Ground state of 11 particles with the inverse-cube repulsion 1/r³ on a prolate spheroid

11 identical classical particles lie on the spheroid ρ² + (z/1.5)² = 1 (ρ is the distance from the z axis). Each of the 55 pairs adds v = 1/r³, with r the straight-line distance. Enclose the lowest energy E₀ over all configurations.

Bounds are rounded outwards (lower ones down, upper ones up). Gaps come from the printed bounds.

The tangent in r² at r = 2.22 gives v ≥ 0.22849 − 0.027819r² (rounded outwards). All points lie in a ball of squared radius 2.25, so Σ_pairs r² ≤ 272.25, and E₀ ≥ 4.9. A regular 11-gon at ρ = 1 has the distances 0.563, 1.081, 1.511, 1.819, 1.98. Unrounded, they give v = 5.59, 0.791, 0.290, 0.166, 0.129, so E₀ ≤ 76.7.

The best of 600 numerical descents (point group C2v), with its particles grouped by place on the meridian, and with distances and energies from the unrounded positions:
particles | ρ | z | azimuths φ (°) | nearest r | Σv within
1 | 0.414 | 1.366 | 0 | 1.094 | 0
1 | 0.655 | 1.134 | 180 | 1.094 | 0
2 | 0.903 | 0.643 | 74 286 | 1.144 | 0.1899
3 | 1 | 0 | 0 142 218 | 1.23 to 1.32 | 0.8349
2 | 0.903 | −0.643 | 74 286 | 1.144 | 0.1899
1 | 0.655 | −1.134 | 180 | 1.094 | 0
1 | 0.414 | −1.366 | 0 | 1.094 | 0
Pairs between rows add 15.6384. The total, verified and rounded up, gives E₀ ≤ 16.854.

Let K(x, x′) = Σ_m K_m(s, s′) cos m(φ − φ′), s being the place on the meridian. If each K_m is a positive semidefinite form in a few functions of s, then Σ_ij K, with i = j included, is a sum of squares. Subtracting it and sharing the one-body terms among the pairs gives E₀ ≥ 55 min [v − 2K(x, x′) + W(x) + W(x′)] with W = −K(x, x)/10. With functions adapted to the trial configuration above, a semidefinite program picks K at sampled positions, and the minimum is then bounded rigorously on small cells that cover all positions. Its dual, the relaxed optimum, is a pair distribution that no configuration need have. The table gives its (uncertified) particle count and mean z in zones cut midway between the rows above. Gaps are relative to 11a|v′(a)| = 22.3, with a = 1.14 the median nearest distance.
functions for m = 0, 1, … | relaxed optimum | lower bound | gap | seconds
4 2 | 1.61 at 1.47, 0.03 at 1.06, 3.67 at 0.47, 0.36 at 0.02, 3.69 at −0.47, 0.03 at −1.05, 1.61 at −1.47 | 11.92 | 22% | 5.0
5 3 2 | 1.27 at 1.36, 0.37 at 1.2, 2.57 at 0.61, 2.63 at −0.01, 2.5 at −0.6, 0.37 at −1.19, 1.29 at −1.36 | 15.31 | 6.9% | 6.8
7 5 3 2 1 | 0.91 at 1.48, 0.58 at 1.08, 3.98 at 0.55, 0.08 at 0.01, 3.97 at −0.56, 0.58 at −1.08, 0.9 at −1.48 | 16.486 | 1.7% | 8.3
9 7 6 5 3 2 1 | 1.03 at 1.42, 0.6 at 1.07, 3.18 at 0.6, 1.47 at −0.02, 3.07 at −0.6, 0.66 at −1.08, 0.99 at −1.43 | 16.637 | 0.97% | 6.9
12 10 9 8 7 6 4 3 1 | 0.94 at 1.43, 0.84 at 1.07, 2.8 at 0.61, 1.88 at −0.01, 2.73 at −0.61, 0.87 at −1.07, 0.94 at −1.43 | 16.671 | 0.82% | 11

Of the best kernel's gap of 0.183 (with shares from unrounded values), 42% is the trial's Σ_ij K, led by m = 1 (13%), m = 2 (11%), m = 3 (9%) and m = 0 (5%). Passing from sampled positions to whole cells loses 7%, and the rest is pairs above the minimum.

The number n of particles with |z| < 1.5 cos(7π/16) ≈ 0.293 is 3 in the trial and 1.64 in the best kernel's relaxed optimum. Adding up the table's zones by their means would give 1.88, but the cut runs through a zone. Once n is fixed, pairs with two, one or no particles there can have separate minima. For n = 3 a new kernel gives 3 × 0.303839 + 24 × 0.303559 + 28 × 0.302824 ≥ 16.676. One more kernel is made for n = 0 to 2 together and one for n = 4 to 11 together (31 s in all), and each n takes the best bound from any kernel, the earlier ones included:
n | E, at least
0 | 16.671
1 | 16.672
2 | 16.673
3 | 16.676
4 | 16.690
5 | 16.727
6 | 16.760
7 | 16.788
8 | 16.812
9 | 16.831
10 | 16.845
11 | 16.855
Bounds above 16.854 rule out all but n = 0 to 10 for a ground state. In all, 16.671 ≤ E₀ ≤ 16.854, a gap of 0.82% against the tangent's 54%.